Five strictly correlated electrons in a row of two model atoms

On a continuous line, the density ρ is a sum of normalized peaks, with weights 2.1 for exp(−2|x|) and 2.9 for exp(−1.5|x − 2|). Pairs at distance d repel with w = 1/d. V is the least mean repulsion of any plan, a joint distribution of the five positions with density ρ.

Bounds on the repulsion are rounded outwards (lower ones down, upper ones up), but the terms of a sum to the nearest. Gaps come from the printed numbers.

Let N(x) be the mean number to the left of x. For falling, convex w, Seidl's plan is optimal (Colombo, De Pascale and Di Marino): draw t uniformly from (0, 1), and put the electrons where N(x) = t, t + 1, t + 2, t + 3 and t + 4. It keeps the count in every interval as steady as whole numbers allow. Here the electrons' territories meet at x = −0.06, 0.64, 1.71 and 2.26.

To bound its energy, cut t into K equal slices. Since w is convex, a pair's mean repulsion in a slice is at least w at its mean distance (Jensen), and at most the chord of w there, drawn across all distances that the positions' ranges allow (w at the least, if they are unbounded). For K = 5, with the chords from unrounded positions:
t | ranges of the positions | mean positions | repulsion ≥ | ≤
0 to 0.2 | −∞ to −0.88, −0.06 to 0.04, 0.64 to 0.89, 1.71 to 1.83, 2.26 to 2.40 | −1.3959, −0.0105, 0.7662, 1.7713, 2.3268 | 0.722 + 0.463 + 0.316 + 0.269 + 1.287 + 0.561 + 0.428 + 0.995 + 0.641 + 1.800 ≥ 7.48 | 8.53
0.2 to 0.4 | −0.88 to −0.53, 0.04 to 0.14, 0.89 to 1.15, 1.83 to 1.94, 2.40 to 2.59 | −0.682, 0.088, 1.023, 1.886, 2.495 | 1.299 + 0.587 + 0.389 + 0.315 + 1.070 + 0.556 + 0.415 + 1.159 + 0.679 + 1.642 ≥ 8.11 | 8.48
0.4 to 0.6 | −0.53 to −0.32, 0.14 to 0.27, 1.15 to 1.37, 1.94 to 2.03, 2.59 to 2.86 | −0.415, 0.205, 1.266, 1.986, 2.720 | 1.613 + 0.595 + 0.416 + 0.319 + 0.943 + 0.561 + 0.398 + 1.389 + 0.688 + 1.362 ≥ 8.28 | 8.63
0.6 to 0.8 | −0.32 to −0.17, 0.27 to 0.44, 1.37 to 1.56, 2.03 to 2.13, 2.86 to 3.33 | −0.242, 0.351, 1.469, 2.082, 3.068 | 1.686 + 0.584 + 0.430 + 0.302 + 0.894 + 0.578 + 0.368 + 1.631 + 0.625 + 1.014 ≥ 8.11 | 8.48
0.8 to 1 | −0.17 to −0.06, 0.44 to 0.64, 1.56 to 1.71, 2.13 to 2.26, 3.33 to ∞ | −0.113, 0.536, 1.635, 2.193, 3.991 | 1.541 + 0.572 + 0.434 + 0.244 + 0.910 + 0.604 + 0.289 + 1.792 + 0.424 + 0.556 ≥ 7.36 | 8.32

Averaging over the slices, with the last upper bound standing for V in gap/V:
K | V ≥ | V ≤ | gap/V | time
1 | 7.41 | no bound | – | 0.01 s
2 | 7.71 | 11.78 | 51% | 0.01 s
5 | 7.868 | 8.488 | 7.8% | 0.03 s
20 | 7.912 | 7.967 | 0.69% | 0.09 s
100 | 7.9175 | 7.9220 | 0.057% | 0.4 s
500 | 7.91797 | 7.91845 | 0.0061% | 2 s

The dual certificate is the Kantorovich potential u, whose slope at x is the leftward force from the other electrons when one is at x. With u(−∞) = 0, uncertified and from unrounded positions:
x | ρ | N(x) | the others | u′ | u
−2 | 0.044 | 0.023 | 0.0, 0.7, 1.7, 2.3 | 0.53 | 1.40
−1.5 | 0.12 | 0.060 | 0.0, 0.7, 1.7, 2.3 | 0.83 | 1.73
−1 | 0.31 | 0.158 | 0.0, 0.8, 1.8, 2.4 | 1.48 | 2.28
−0.5 | 0.82 | 0.420 | 0.2, 1.2, 1.9, 2.6 | 2.96 | 3.35
0 | 2.2 | 1.122 | −1.1, 0.8, 1.8, 2.3 | 1.31 | 4.89
0.5 | 1.0 | 1.867 | −0.1, 1.6, 2.2, 3.6 | −1.24 | 4.41
1 | 0.77 | 2.281 | −0.7, 0.1, 1.9, 2.5 | 0.24 | 4.15
1.5 | 1.1 | 2.733 | −0.2, 0.4, 2.1, 3.1 | 2.04 | 4.72
2 | 2.2 | 3.531 | −0.4, 0.2, 1.3, 2.8 | −0.80 | 5.49
2.5 | 1.0 | 4.308 | −0.7, 0.1, 1.0, 1.9 | −3.44 | 3.90
3 | 0.49 | 4.674 | −0.3, 0.3, 1.4, 2.1 | −1.80 | 2.63
3.5 | 0.23 | 4.846 | −0.1, 0.5, 1.6, 2.2 | −1.02 | 1.95
4 | 0.11 | 4.927 | −0.1, 0.6, 1.7, 2.2 | −0.64 | 1.54
4.5 | 0.051 | 4.966 | −0.1, 0.6, 1.7, 2.2 | −0.43 | 1.28
5 | 0.024 | 4.984 | −0.1, 0.6, 1.7, 2.2 | −0.31 | 1.09

Moving the peaks, with their shapes fixed (K = 200):
centres | V ≥ | V ≤
0, 1 | 11.1413 | 11.1433
0, 1.5 | 9.2230 | 9.2249
0, 3 | 6.4873 | 6.4889
0, 4 | 5.8141 | 5.8156